Which orbitals need the T2′ condition

Example 1: SeO at 1.60 Å (triplet), in 6-31G*

SeO, with its nuclei 1.60 Å apart along z. We keep 12 electrons in 31 localized ROHF/6-31G* orbitals of the triplet, and freeze 30 core electrons. Filled in Hartree–Fock: 1 = s(Se), 2 = σ(Se–O), 3 = πx(Se–O), 4 = πy(Se–O), 5 = sp(O). Half filled: 6 = πx*(Se–O), 7 = πy*(Se–O). Empty: 8 = σ*(Se–O). Outer (empty, and beyond the valence shells): 9–22 = s, px, py, pz, dxy, dyz, dz², dxz, dx²−y², dxy′, dyz′, dz²′, dxz′, dx²−y²′ on Se; 23–31 = s, px, py, pz, dxy, dyz, dz², dxz, dx²−y² on O.

H is the Hamiltonian in these orbitals, defined by its integrals rounded to doubles, and E₀ is its lowest triplet energy, in this finite basis and not the continuum. Energies are in millihartree, measured from the Hartree–Fock energy, rounded to −2474.32647 hartree. Hartree–Fock means the solution that our iterations reach, which need not be the lowest. Bounds are proved, rounding errors included, and other numbers are only computed. The bounds are rounded outwards, and the windows between them come from the printed numbers, as do percentages. A solve can stop short of its optimum, usually by under 0.1 millihartree, so two solves of the same program can differ slightly.

A lower bound L comes from a semidefinite program that writes H − L as a sum of squares, plus terms that vanish at this electron number and spin. The P, Q and G conditions supply the squares O†O in which O is a sum of terms a_p a_q (P), of terms a†_p a†_q (Q), or of terms a†_p a_q and a constant (G). The T2′ condition supplies (C + u)†(C + u) + (C + v)(C + v)†, whose three-body parts cancel. Here C is a sum of cubic terms a†_p a_q a_r, and u and v are sums of single annihilators. We take the state with S_z = S, and use the terms of T2′ that change S_z by ½. The dual program minimizes the energy over one- and two-electron density matrices that give the vanishing terms a zero mean and no allowed square a negative one. No real state need have these relaxed density matrices. A square's mean is a quadratic form in its coefficients, so each condition says that this form's matrix has no negative eigenvalue. To write it, we normal-order the terms with respect to Hartree–Fock, and count distinct products of spin-orbital operators as orthonormal.

An upper bound comes from a trial state, for which we try two or more choices of orbitals and starting point, suggested by a rough solve with T2′, and keep the most promising. Apart from the bound, we compute the state's second-order perturbation correction, from a random sample of its terms if there are too many to sum.

A selected-CI trial state of about 1 million determinants in natural orbitals gives E₀ ≤ −308.4, and second-order perturbation theory would lower its energy by 3.0. P, Q and G give E₀ ≥ −393.6, so the window between the bounds is 85.2 wide.

The whole T2′ matrix has rows for 31³ = 29791 index triples pqr. It gives E₀ ≥ −313.9, a window of 5.5. To see which orbitals it needs, we now allow only the triples with at least two indices in a set A, and let u and v range over all orbitals. Each round tries adding each group of orbitals to A, and also loosening the rule so that a triple needs one index fewer in A, and keeps the change that gains most per new triple. Where two tries are the same up to symmetry, we may solve just one. We stop once we have 94% of the whole matrix's gain or 70% of its triples, or when only one group is left. A group's change in occupation is the sum of |occupation − Hartree–Fock occupation| over its orbitals.
group | orbitals | change in occupation in the trial state | in the relaxed density matrices of P, Q and G
s(Se) | 1 | 0.037 | 0.050
σ(Se–O) | 2, 8 | 0.097 | 0.130
πx(Se–O) | 3, 6 | 0.083 | 0.121
πy(Se–O) | 4, 7 | 0.083 | 0.121
sp(O) | 5 | 0.028 | 0.039
outer s(Se) | 9 | 0.005 | 0.010
outer p(Se) | 10–12 | 0.016 | 0.026
outer d(Se) | 13–22 | 0.053 | 0.080
outer s(O) | 23 | 0.008 | 0.010
outer p(O) | 24–26 | 0.035 | 0.044
outer d(O) | 27–31 | 0.023 | 0.035

Before trying a change, we find the lowest and the fifth-lowest eigenvalue of the enlarged T2′ matrix at the present relaxed density matrices, in thousandths. A negative eigenvalue is a violation, and any above −0.05 is shown as 0. We also find the excess pair energy: how much lower the relaxed density matrices put the mean of H's double excitations ij → ab, from occupied to empty orbitals, than the trial state does. It counts the excitations whose four indices would contain an allowed triple for the first time. We leave it out where it is negligible for every change, and altogether if the relaxed one-electron density matrix, with either none or all of the triples, is far from the trial state's.

Round 1, with A empty.
change | new triples | lowest eigenvalue | fifth | excess pair energy
s(Se) | 91 | 0 | 0 | 6.4
σ(Se–O) | 356 | −1.3 | 0 | 14.0
πx(Se–O) | 356 | −4.4 | −0.6 | 6.1
πy(Se–O) | 356 | −4.4 | −0.6 | 6.0
sp(O) | 91 | 0 | 0 | 8.6
outer s(Se) | 91 | 0 | 0 | 0.4
outer p(Se) | 783 | 0 | 0 | 1.2
outer d(Se) | 7300 | −1.4 | −1.3 | 12.3
outer s(O) | 91 | 0 | 0 | 0.6
outer p(O) | 783 | 0 | 0 | 5.4
outer d(O) | 2075 | −1.0 | −0.9 | 16.3
Gains (here and below, from the unrounded bounds), largest first: outer d(O) 1.4, outer d(Se) 0.38, πx(Se–O) 0.03, πy(Se–O) 0.03, σ(Se–O) 0.01, s(Se) 0.00, sp(O) 0.00, outer s(Se) 0.00, outer p(Se) 0.00, outer s(O) 0.00, outer p(O) 0.00.
We add outer d(O), which allows 5³ + 3·5²·26 = 2075 triples and gives E₀ ≥ −392.2, a window of 83.8.

Round 2, with A = {27–31}.
change | new triples | lowest eigenvalue | fifth | excess pair energy
s(Se) | 841 | −0.3 | −0.1 | 7.5
σ(Se–O) | 1796 | −4.4 | −2.2 | 15.1
πx(Se–O) | 1796 | −5.8 | −3.5 | 6.7
πy(Se–O) | 1796 | −5.8 | −3.5 | 6.7
sp(O) | 841 | −0.8 | −0.7 | 5.7
outer s(Se) | 841 | −0.1 | −0.1 | 0.7
outer p(Se) | 2853 | −0.2 | −0.1 | 1.8
outer d(Se) | 12100 | −2.2 | −1.8 | 16.2
outer s(O) | 841 | −0.2 | −0.1 | 0.9
outer p(O) | 2853 | −1.2 | −0.7 | 5.7
looser rule | 10140 | −4.6 | −2.6 | 8.0
Gains, largest first: looser rule 13.3, σ(Se–O) 3.3, πx(Se–O) 2.4, πy(Se–O) 2.4, outer d(Se) 2.3, sp(O) 1.6, outer p(O) 0.87, outer p(Se) 0.19, s(Se) 0.12, outer s(O) 0.11, outer s(Se) 0.06.
We add sp(O), which allows 6³ + 3·6²·25 = 2916 triples and gives E₀ ≥ −390.5, a window of 82.1.

Round 3, with A = {5, 27–31}.
change | new triples | lowest eigenvalue | fifth | excess pair energy
s(Se) | 955 | −1.1 | −0.6 | 7.6
σ(Se–O) | 2012 | −5.7 | −3.9 | 14.4
πx(Se–O) | 2012 | −6.7 | −4.4 | 8.2
πy(Se–O) | 2012 | −6.7 | −4.4 | 8.2
outer s(Se) | 955 | −0.4 | −0.1 | 0.9
outer p(Se) | 3159 | −0.6 | −0.3 | 2.1
outer d(Se) | 12700 | −3.4 | −2.2 | 16.0
outer s(O) | 955 | −1.3 | −0.6 | 3.7
outer p(O) | 3159 | −3.1 | −1.5 | 8.4
looser rule | 11250 | −12.4 | −5.7 | 10.5
Gains, largest first: looser rule 21.1, σ(Se–O) 7.4, πx(Se–O) 4.8, πy(Se–O) 4.8, outer d(Se) 3.9, outer p(O) 3.7, outer s(O) 1.3, s(Se) 0.90, outer p(Se) 0.65, outer s(Se) 0.26.
We add σ(Se–O), which allows 8³ + 3·8²·23 = 4928 triples and gives E₀ ≥ −383.1, a window of 74.7.

Round 4, with A = {2, 5, 8, 27–31}.
change | new triples | lowest eigenvalue | fifth | excess pair energy
s(Se) | 1147 | −5.5 | −4.5 | 11.0
πx(Se–O) | 2372 | −8.0 | −5.8 | 11.6
πy(Se–O) | 2372 | −8.0 | −5.8 | 11.6
outer s(Se) | 1147 | −0.6 | −0.4 | 1.3
outer p(Se) | 3663 | −1.5 | −1.2 | 3.0
outer d(Se) | 13540 | −11.2 | −5.5 | 19.9
outer s(O) | 1147 | −2.1 | −1.5 | 5.3
outer p(O) | 3663 | −4.3 | −3.2 | 9.1
looser rule | 12696 | −14.8 | −11.8 | 18.0
Gains, largest first: looser rule 31.9, outer d(Se) 12.4, πx(Se–O) 10.5, πy(Se–O) 10.5, outer p(O) 9.0, s(Se) 3.8, outer s(O) 3.4, outer p(Se) 1.9, outer s(Se) 0.71.
We add πx(Se–O), which allows 10³ + 3·10²·21 = 7300 triples and gives E₀ ≥ −372.6, a window of 64.2.

Round 5, with A = {2, 3, 5, 6, 8, 27–31}.
change | new triples | lowest eigenvalue | fifth | excess pair energy
s(Se) | 1291 | −7.3 | −5.5 | 10.5
πy(Se–O) | 2636 | −17.5 | −10.0 | 15.0
outer s(Se) | 1291 | −1.2 | −0.6 | 1.5
outer p(Se) | 4023 | −3.4 | −1.8 | 3.4
outer d(Se) | 13900 | −17.5 | −6.7 | 14.9
outer s(O) | 1291 | −2.1 | −1.4 | 2.6
outer p(O) | 4023 | −4.3 | −3.0 | 6.3
looser rule | 13230 | −17.3 | −11.6 | 15.6
Gains, largest first: looser rule 37.6, πy(Se–O) 27.1, outer d(Se) 19.3, outer p(O) 11.0, s(Se) 7.5, outer p(Se) 3.7, outer s(O) 3.6, outer s(Se) 1.1.
We add πy(Se–O), which allows 12³ + 3·12²·19 = 9936 triples and gives E₀ ≥ −345.5, a window of 37.1.

Round 6, with A = {2–8, 27–31}.
change | new triples | lowest eigenvalue | fifth | excess pair energy
s(Se) | 1387 | −5.9 | −4.2 | 11.8
outer s(Se) | 1387 | −2.1 | −0.8 | 1.9
outer p(Se) | 4239 | −6.4 | −2.1 | 5.0
outer d(Se) | 13780 | −11.5 | −4.0 | 9.1
outer s(O) | 1387 | −2.2 | −1.1 | 0.7
outer p(O) | 4239 | −3.2 | −2.3 | 0.7
looser rule | 12996 | −13.2 | −7.1 | 7.5
Gains, largest first: looser rule 24.7, outer d(Se) 16.8, s(Se) 16.7, outer p(O) 7.7, outer p(Se) 6.9, outer s(O) 3.9, outer s(Se) 2.2.
We add s(Se), which allows 13³ + 3·13²·18 = 11323 triples and gives E₀ ≥ −328.8, a window of 20.4.

Round 7, with A = {1–8, 27–31}.
change | new triples | lowest eigenvalue | fifth
outer s(Se) | 1417 | −2.2 | −1.0
outer p(Se) | 4293 | −3.5 | −1.7
outer d(Se) | 13540 | −3.4 | −2.3
outer s(O) | 1417 | −2.1 | −0.9
outer p(O) | 4293 | −3.0 | −1.5
looser rule | 12636 | −5.4 | −4.2
Gains, largest first: looser rule 14.3, outer d(Se) 7.2, outer p(O) 6.6, outer p(Se) 4.7, outer s(O) 3.3, outer s(Se) 2.3.
We add outer s(O), which allows 14³ + 3·14²·17 = 12740 triples and gives E₀ ≥ −325.5, a window of 17.1.

Round 8, with A = {1–8, 23, 27–31}.
change | new triples | lowest eigenvalue | fifth
outer s(Se) | 1435 | −2.0 | −1.0
outer p(Se) | 4311 | −3.2 | −1.7
outer d(Se) | 13180 | −3.1 | −2.1
outer p(O) | 4311 | −1.6 | −1.3
looser rule | 12138 | −5.0 | −3.6
Gains, largest first: looser rule 11.1, outer d(Se) 6.6, outer p(O) 4.5, outer p(Se) 4.4, outer s(Se) 2.1.
We add outer s(Se), which allows 15³ + 3·15²·16 = 14175 triples and gives E₀ ≥ −323.4, a window of 15.0.

Round 9, with A = {1–9, 23, 27–31}.
change | new triples | lowest eigenvalue | fifth
outer p(Se) | 4293 | −1.5 | −1.0
outer d(Se) | 12700 | −3.4 | −2.0
outer p(O) | 4293 | −1.5 | −1.2
looser rule | 11520 | −3.2 | −2.8
Gains, largest first: looser rule 9.0, outer d(Se) 6.6, outer p(O) 4.1, outer p(Se) 2.9.
We add outer p(O), which allows 18³ + 3·18²·13 = 18468 triples and gives E₀ ≥ −319.2, a window of 10.8.

Round 10, with A = {1–9, 23–31}.
change | new triples | lowest eigenvalue | fifth
outer p(Se) | 4023 | −1.3 | −0.9
outer d(Se) | 10540 | −2.7 | −1.7
looser rule | 9126 | −2.5 | −1.8
Gains, largest first: looser rule 5.1, outer d(Se) 4.7, outer p(Se) 2.5.
We add outer p(Se), which allows 21³ + 3·21²·10 = 22491 triples and gives E₀ ≥ −316.8, a window of 8.4.

So 75% of the triples gain 76.8 of the possible 79.7, or 96%.

Example 2: SeO at 2.70 Å (triplet), in cc-pVDZ

The definitions and methods carry over from above, with every symbol now referring to this example.

SeO, with its nuclei 2.70 Å apart along z. We keep 12 electrons in 26 localized ROHF/cc-pVDZ orbitals of the triplet, and freeze 30 core electrons. Filled in Hartree–Fock: 1 = s(Se), 2 = σ(Se–O), 3 = πx(Se–O), 4 = πy(Se–O), 5 = s(O). Half filled: 6 = πx*(Se–O), 7 = πy*(Se–O). Empty: 8 = σ*(Se–O). Outer (empty, and beyond the valence shells): 9–17 = s, px, py, pz, dxy, dyz, dz², dxz, dx²−y² on Se; 18–26 = s, px, py, pz, dxy, dyz, dz², dxz, dx²−y² on O.

Energies are in millihartree, measured from the Hartree–Fock energy, rounded to −2474.32246 hartree.

A selected-CI trial state of about 500,000 determinants in atom-centred orbitals gives E₀ ≤ −480.7, and second-order perturbation theory would lower its energy by 1.7. P, Q and G give E₀ ≥ −601.1, so the window between the bounds is 120.4 wide.

The whole T2′ matrix has rows for 26³ = 17576 index triples pqr. It gives E₀ ≥ −500.9, a window of 20.2. To see which orbitals it needs, we now allow only the triples with at least two indices in a set A, and let u and v range over all orbitals.
group | orbitals | change in occupation in the trial state | in the relaxed density matrices of P, Q and G
s(Se) | 1 | 0.046 | 0.055
σ(Se–O) | 2, 8 | 1.080 | 1.165
π(Se–O) | 3, 4, 6, 7 | 1.545 | 1.204
s(O) | 5 | 0.027 | 0.029
outer s(Se) | 9 | 0.006 | 0.009
outer p(Se) | 10–12 | 0.020 | 0.028
outer d(Se) | 13–17 | 0.059 | 0.095
outer s(O) | 18 | 0.009 | 0.012
outer p(O) | 19–21 | 0.034 | 0.045
outer d(O) | 22–26 | 0.017 | 0.027

Round 1, with A empty.
change | new triples | lowest eigenvalue | fifth
s(Se) | 76 | −2.8 | −0.7
σ(Se–O) | 296 | −24.3 | −11.2
π(Se–O) | 1120 | −49.3 | −26.3
s(O) | 76 | 0 | 0
outer s(Se) | 76 | 0 | 0
outer p(Se) | 648 | 0 | 0
outer d(Se) | 1700 | −3.7 | −3.6
outer s(O) | 76 | 0 | 0
outer p(O) | 648 | −0.9 | −0.4
outer d(O) | 1700 | −1.6 | −1.5
Gains (here and below, from the unrounded bounds), largest first: outer d(O) 6.3, π(Se–O) 3.6, outer d(Se) 2.9, σ(Se–O) 0.25, s(Se) 0.02, outer p(O) 0.02, s(O) 0.00, outer s(Se) 0.00, outer p(Se) 0.00, outer s(O) 0.00.
We add outer d(O), which allows 5³ + 3·5²·21 = 1700 triples and gives E₀ ≥ −594.8, a window of 114.1.

Round 2, with A = {22–26}.
change | new triples | lowest eigenvalue | fifth
s(Se) | 676 | −3.1 | −1.2
σ(Se–O) | 1436 | −21.9 | −13.3
π(Se–O) | 3160 | −52.2 | −27.4
s(O) | 676 | −2.1 | −1.7
outer s(Se) | 676 | −0.1 | −0.1
outer p(Se) | 2268 | −0.2 | −0.1
outer d(Se) | 4100 | −3.8 | −3.7
outer s(O) | 676 | −0.3 | −0.2
outer p(O) | 2268 | −1.0 | −0.9
looser rule | 6615 | −4.6 | −2.6
Gains, largest first: looser rule 10.2, π(Se–O) 9.6, s(O) 6.1, outer d(Se) 3.3, σ(Se–O) 2.4, outer p(O) 0.99, outer s(O) 0.32, outer p(Se) 0.10, s(Se) 0.07, outer s(Se) 0.05.
We add s(O), which allows 6³ + 3·6²·20 = 2376 triples and gives E₀ ≥ −588.6, a window of 107.9.

Round 3, with A = {5, 22–26}.
change | new triples | lowest eigenvalue | fifth
s(Se) | 760 | −3.4 | −1.7
σ(Se–O) | 1592 | −22.5 | −15.4
π(Se–O) | 3424 | −52.0 | −25.2
outer s(Se) | 760 | −0.1 | −0.1
outer p(Se) | 2484 | −0.4 | −0.1
outer d(Se) | 4400 | −3.7 | −3.6
outer s(O) | 760 | −1.1 | −0.8
outer p(O) | 2484 | −2.3 | −1.4
looser rule | 7200 | −10.8 | −4.4
Gains, largest first: looser rule 20.6, π(Se–O) 14.8, σ(Se–O) 5.1, outer p(O) 4.4, outer d(Se) 3.8, outer s(O) 2.8, s(Se) 0.38, outer p(Se) 0.35, outer s(Se) 0.15.
We add π(Se–O), which allows 10³ + 3·10²·16 = 5800 triples and gives E₀ ≥ −573.8, a window of 93.1.

Round 4, with A = {3–7, 22–26}.
change | new triples | lowest eigenvalue | fifth
s(Se) | 976 | −9.9 | −6.6
σ(Se–O) | 1976 | −45.0 | −35.5
outer s(Se) | 976 | −1.8 | −1.4
outer p(Se) | 2988 | −4.5 | −2.8
outer d(Se) | 5000 | −26.7 | −7.7
outer s(O) | 976 | −3.9 | −2.5
outer p(O) | 2988 | −6.3 | −3.9
looser rule | 7680 | −36.7 | −21.1
Gains, largest first: looser rule 39.0, σ(Se–O) 35.3, outer d(Se) 15.3, outer p(O) 12.4, s(Se) 6.9, outer s(O) 4.4, outer p(Se) 3.7, outer s(Se) 0.94.
We add σ(Se–O), which allows 12³ + 3·12²·14 = 7776 triples and gives E₀ ≥ −538.5, a window of 57.8.

Round 5, with A = {2–8, 22–26}.
change | new triples | lowest eigenvalue | fifth
s(Se) | 1012 | −9.2 | −6.0
outer s(Se) | 1012 | −4.0 | −2.0
outer p(Se) | 3024 | −11.7 | −4.4
outer d(Se) | 4940 | −15.1 | −4.8
outer s(O) | 1012 | −4.3 | −2.3
outer p(O) | 3024 | −4.9 | −3.1
looser rule | 7056 | −15.5 | −7.0
Gains, largest first: looser rule 27.0, s(Se) 19.4, outer d(Se) 14.3, outer p(Se) 10.6, outer p(O) 9.0, outer s(O) 5.5, outer s(Se) 3.0.
We add s(Se), which allows 13³ + 3·13²·13 = 8788 triples and gives E₀ ≥ −519.1, a window of 38.4.

Round 6, with A = {1–8, 22–26}.
change | new triples | lowest eigenvalue | fifth
outer s(Se) | 1012 | −3.2 | −1.6
outer p(Se) | 2988 | −5.8 | −2.8
outer d(Se) | 4820 | −5.6 | −2.9
outer s(O) | 1012 | −4.2 | −2.2
outer p(O) | 2988 | −4.6 | −3.0
looser rule | 6591 | −7.9 | −5.1
Gains, largest first: looser rule 16.9, outer p(O) 8.1, outer d(Se) 6.1, outer p(Se) 5.6, outer s(O) 5.2, outer s(Se) 2.6.
We add outer s(O), which allows 14³ + 3·14²·12 = 9800 triples and gives E₀ ≥ −514.0, a window of 33.3.

Round 7, with A = {1–8, 18, 22–26}.
change | new triples | lowest eigenvalue | fifth
outer s(Se) | 1000 | −3.1 | −1.6
outer p(Se) | 2916 | −5.7 | −2.8
outer d(Se) | 4640 | −5.4 | −2.5
outer p(O) | 2916 | −2.9 | −2.1
looser rule | 6048 | −7.7 | −4.3
Gains, largest first: looser rule 11.9, outer d(Se) 5.9, outer p(Se) 5.3, outer p(O) 5.2, outer s(Se) 2.5.
We add outer s(Se), which allows 15³ + 3·15²·11 = 10800 triples and gives E₀ ≥ −511.5, a window of 30.8.

Round 8, with A = {1–9, 18, 22–26}.
change | new triples | lowest eigenvalue | fifth
outer p(Se) | 2808 | −2.8 | −1.5
outer d(Se) | 4400 | −5.6 | −2.4
outer p(O) | 2808 | −2.9 | −2.0
looser rule | 5445 | −5.3 | −3.7
Gains, largest first: looser rule 9.6, outer d(Se) 6.4, outer p(O) 5.0, outer p(Se) 3.5.
We add outer p(O), which allows 18³ + 3·18²·8 = 13608 triples and gives E₀ ≥ −506.5, a window of 25.8.

So 77% of the triples gain 94.6 of the possible 100.2, or 94%.

Example 3: the radical cation of carbonyl selenide with its C–Se bond stretched to 2.00 Å, in 6-31G

The definitions and methods carry over from above, with every symbol now referring to this example.

COSe⁺, the radical cation of carbonyl selenide (SMILES O=C=[Se]), with its C–Se bond stretched from 1.73 to 2.00 Å. Its nuclei are fixed at these points, in Å:
O 0 0 2.357
C 0 0 1.229
Se 0 0 −0.771
We keep 15 electrons in 29 localized ROHF/6-31G orbitals of the doublet, and freeze 32 core electrons. Filled in Hartree–Fock: 1 = sp(O), 2 = σ(O–C), 3 = πx(O–C), 4 = πy(O–C), 5 = σ(C–Se), 6 = s(Se), 7 = px(Se). Half filled: 8 = py(Se). Empty: 9 = σ*(O–C), 10 = πx*(O–C), 11 = πy*(O–C), 12 = σ*(C–Se). Outer (empty, and beyond the valence shells): 13–16 = s, px, py, pz on O; 17–20 = s, px, py, pz on C; 21–29 = s, px, py, pz, dxy, dyz, dz², dxz, dx²−y² on Se.

H is the Hamiltonian in these orbitals, defined by its integrals rounded to doubles, and E₀ is its lowest doublet energy, in this finite basis and not the continuum. Energies are in millihartree, measured from the Hartree–Fock energy, rounded to −2511.80866 hartree.

A selected-CI trial state of about 1 million determinants in localized orbitals gives E₀ ≤ −276.2, and second-order perturbation theory would lower its energy by 1.4. P, Q and G give E₀ ≥ −359.4, so the window between the bounds is 83.2 wide.

The whole T2′ matrix has rows for 29³ = 24389 index triples pqr. It gives E₀ ≥ −282.1, a window of 5.9. To see which orbitals it needs, we now allow only the triples with at least two indices in a set A, and let u and v range over all orbitals.
group | orbitals | change in occupation in the trial state | in the relaxed density matrices of P, Q and G
sp(O) | 1 | 0.020 | 0.031
σ(O–C) | 2, 9 | 0.042 | 0.055
πx(O–C) | 3, 10 | 0.152 | 0.227
πy(O–C) | 4, 11 | 0.152 | 0.226
σ(C–Se) | 5, 12 | 0.109 | 0.176
s(Se) | 6 | 0.021 | 0.029
px(Se) | 7 | 0.035 | 0.552
py(Se) | 8 | 0.004 | 0.421
outer(O) | 13–16 | 0.027 | 0.039
outer(C) | 17–20 | 0.014 | 0.028
outer(Se) | 21–29 | 0.019 | 0.034

Round 1, with A empty.
change | new triples | lowest eigenvalue | fifth
sp(O) | 85 | 0 | 0
σ(O–C) | 332 | −1.1 | −0.8
πx(O–C) | 332 | −5.6 | −4.2
πy(O–C) | 332 | −7.1 | −4.9
σ(C–Se) | 332 | −7.7 | −6.0
s(Se) | 85 | 0 | 0
px(Se) | 85 | 0 | 0
py(Se) | 85 | 0 | 0
outer(O) | 1264 | −0.5 | −0.2
outer(C) | 1264 | 0 | 0
outer(Se) | 5589 | −0.2 | −0.1
Gains (here and below, from the unrounded bounds), largest first: σ(C–Se) 0.66, πy(O–C) 0.34, πx(O–C) 0.21, σ(O–C) 0.07, outer(O) 0.03, outer(Se) 0.02, sp(O) 0.00, s(Se) 0.00, px(Se) 0.00, py(Se) 0.00, outer(C) 0.00.
We add σ(C–Se), which allows 2³ + 3·2²·27 = 332 triples and gives E₀ ≥ −358.8, a window of 82.6.

Round 2, with A = {5, 12}.
change | new triples | lowest eigenvalue | fifth
sp(O) | 397 | −4.3 | −3.4
σ(O–C) | 932 | −9.2 | −7.1
πx(O–C) | 932 | −15.1 | −13.5
πy(O–C) | 932 | −15.2 | −13.5
s(Se) | 397 | −5.3 | −4.8
px(Se) | 397 | −5.0 | −4.2
py(Se) | 397 | −5.5 | −4.2
outer(O) | 2368 | −3.2 | −1.6
outer(C) | 2368 | −3.3 | −2.4
outer(Se) | 7533 | −4.6 | −2.4
looser rule | 4374 | −31.4 | −19.8
Gains, largest first: looser rule 18.9, πy(O–C) 4.1, πx(O–C) 4.0, σ(O–C) 3.5, outer(Se) 2.2, s(Se) 1.3, outer(C) 1.3, outer(O) 0.82, py(Se) 0.63, px(Se) 0.61, sp(O) 0.55.
We add πy(O–C), which allows 4³ + 3·4²·25 = 1264 triples and gives E₀ ≥ −354.7, a window of 78.5.

Round 3, with A = {4, 5, 11, 12}.
change | new triples | lowest eigenvalue | fifth
sp(O) | 661 | −6.5 | −3.9
σ(O–C) | 1436 | −9.3 | −5.5
πx(O–C) | 1436 | −20.5 | −15.9
s(Se) | 661 | −6.2 | −4.6
px(Se) | 661 | −14.2 | −9.5
py(Se) | 661 | −15.6 | −11.6
outer(O) | 3280 | −6.0 | −3.6
outer(C) | 3280 | −4.2 | −3.2
outer(Se) | 9045 | −6.4 | −3.3
looser rule | 7500 | −27.3 | −23.3
Gains, largest first: looser rule 32.1, πx(O–C) 11.9, σ(O–C) 7.0, outer(O) 6.2, outer(C) 4.9, outer(Se) 4.5, px(Se) 3.8, py(Se) 3.8, sp(O) 2.7, s(Se) 2.6.
We add πx(O–C), which allows 6³ + 3·6²·23 = 2700 triples and gives E₀ ≥ −342.8, a window of 66.6.

Round 4, with A = {3–5, 10–12}.
change | new triples | lowest eigenvalue | fifth
sp(O) | 877 | −4.2 | −4.0
σ(O–C) | 1844 | −7.9 | −6.7
s(Se) | 877 | −5.2 | −4.4
px(Se) | 877 | −10.9 | −7.4
py(Se) | 877 | −10.2 | −7.7
outer(O) | 4000 | −7.5 | −4.4
outer(C) | 4000 | −5.2 | −3.7
outer(Se) | 10125 | −6.7 | −4.4
looser rule | 9522 | −21.7 | −16.7
Gains, largest first: looser rule 37.0, σ(O–C) 15.6, outer(O) 12.7, outer(C) 9.1, outer(Se) 7.1, sp(O) 6.8, px(Se) 5.2, py(Se) 5.1, s(Se) 4.5.
We add σ(O–C), which allows 8³ + 3·8²·21 = 4544 triples and gives E₀ ≥ −327.2, a window of 51.0.

Round 5, with A = {2–5, 9–12}.
change | new triples | lowest eigenvalue | fifth
sp(O) | 1045 | −4.7 | −3.7
s(Se) | 1045 | −5.1 | −4.2
px(Se) | 1045 | −10.2 | −7.2
py(Se) | 1045 | −9.7 | −6.7
outer(O) | 4528 | −5.8 | −4.7
outer(C) | 4528 | −3.8 | −3.4
outer(Se) | 10773 | −6.5 | −4.4
looser rule | 10584 | −17.9 | −12.9
Gains, largest first: looser rule 31.6, outer(O) 14.1, sp(O) 11.7, outer(C) 9.8, outer(Se) 7.7, px(Se) 5.6, py(Se) 5.4, s(Se) 4.8.
We add sp(O), which allows 9³ + 3·9²·20 = 5589 triples and gives E₀ ≥ −315.4, a window of 39.2.

Round 6, with A = {1–5, 9–12}.
change | new triples | lowest eigenvalue | fifth
s(Se) | 1111 | −4.8 | −4.1
px(Se) | 1111 | −9.8 | −6.5
py(Se) | 1111 | −9.4 | −6.1
outer(O) | 4720 | −3.5 | −3.2
outer(C) | 4720 | −3.6 | −2.9
outer(Se) | 10935 | −6.3 | −4.0
looser rule | 10800 | −17.2 | −11.4
Gains, largest first: looser rule 24.4, outer(O) 9.2, outer(C) 8.2, outer(Se) 7.8, px(Se) 5.9, py(Se) 5.9, s(Se) 4.9.
We add px(Se), which allows 10³ + 3·10²·19 = 6700 triples and gives E₀ ≥ −309.5, a window of 33.3.

Round 7, with A = {1–5, 7, 9–12}.
change | new triples | lowest eigenvalue | fifth
s(Se) | 1165 | −4.7 | −4.2
py(Se) | 1165 | −8.7 | −6.4
outer(O) | 4864 | −3.2 | −3.0
outer(C) | 4864 | −3.2 | −2.6
outer(Se) | 10989 | −6.6 | −3.4
looser rule | 10830 | −10.4 | −8.2
Gains, largest first: looser rule 21.7, outer(O) 8.7, outer(Se) 8.3, outer(C) 7.4, py(Se) 7.0, s(Se) 5.2.
We add py(Se), which allows 11³ + 3·11²·18 = 7865 triples and gives E₀ ≥ −302.5, a window of 26.3.

Round 8, with A = {1–5, 7–12}.
change | new triples | lowest eigenvalue | fifth
s(Se) | 1207 | −4.6 | −2.8
outer(O) | 4960 | −2.9 | −2.5
outer(C) | 4960 | −2.7 | −1.9
outer(Se) | 10935 | −6.8 | −2.6
looser rule | 10692 | −7.8 | −4.4
Gains, largest first: looser rule 18.1, outer(Se) 8.6, s(Se) 7.9, outer(O) 7.2, outer(C) 6.2.
We add s(Se), which allows 12³ + 3·12²·17 = 9072 triples and gives E₀ ≥ −294.6, a window of 18.4.

Round 9, with A = {1–12}.
change | new triples | lowest eigenvalue | fifth
outer(O) | 5008 | −2.8 | −2.3
outer(C) | 5008 | −1.8 | −1.5
outer(Se) | 10773 | −3.1 | −1.7
looser rule | 10404 | −3.4 | −3.1
Gains, largest first: looser rule 12.3, outer(O) 6.7, outer(Se) 5.5, outer(C) 5.0.
We add outer(O), which allows 16³ + 3·16²·13 = 14080 triples and gives E₀ ≥ −287.9, a window of 11.7.

Round 10, with A = {1–16}.
change | new triples | lowest eigenvalue | fifth
outer(C) | 4720 | −1.4 | −1.0
outer(Se) | 9045 | −2.7 | −1.6
looser rule | 8112 | −2.7 | −1.8
Gains, largest first: looser rule 5.7, outer(Se) 4.4, outer(C) 3.8.
We add outer(C), which allows 20³ + 3·20²·9 = 18800 triples and gives E₀ ≥ −284.0, a window of 7.8.

So 77% of the triples gain 75.4 of the possible 77.3, or 98%.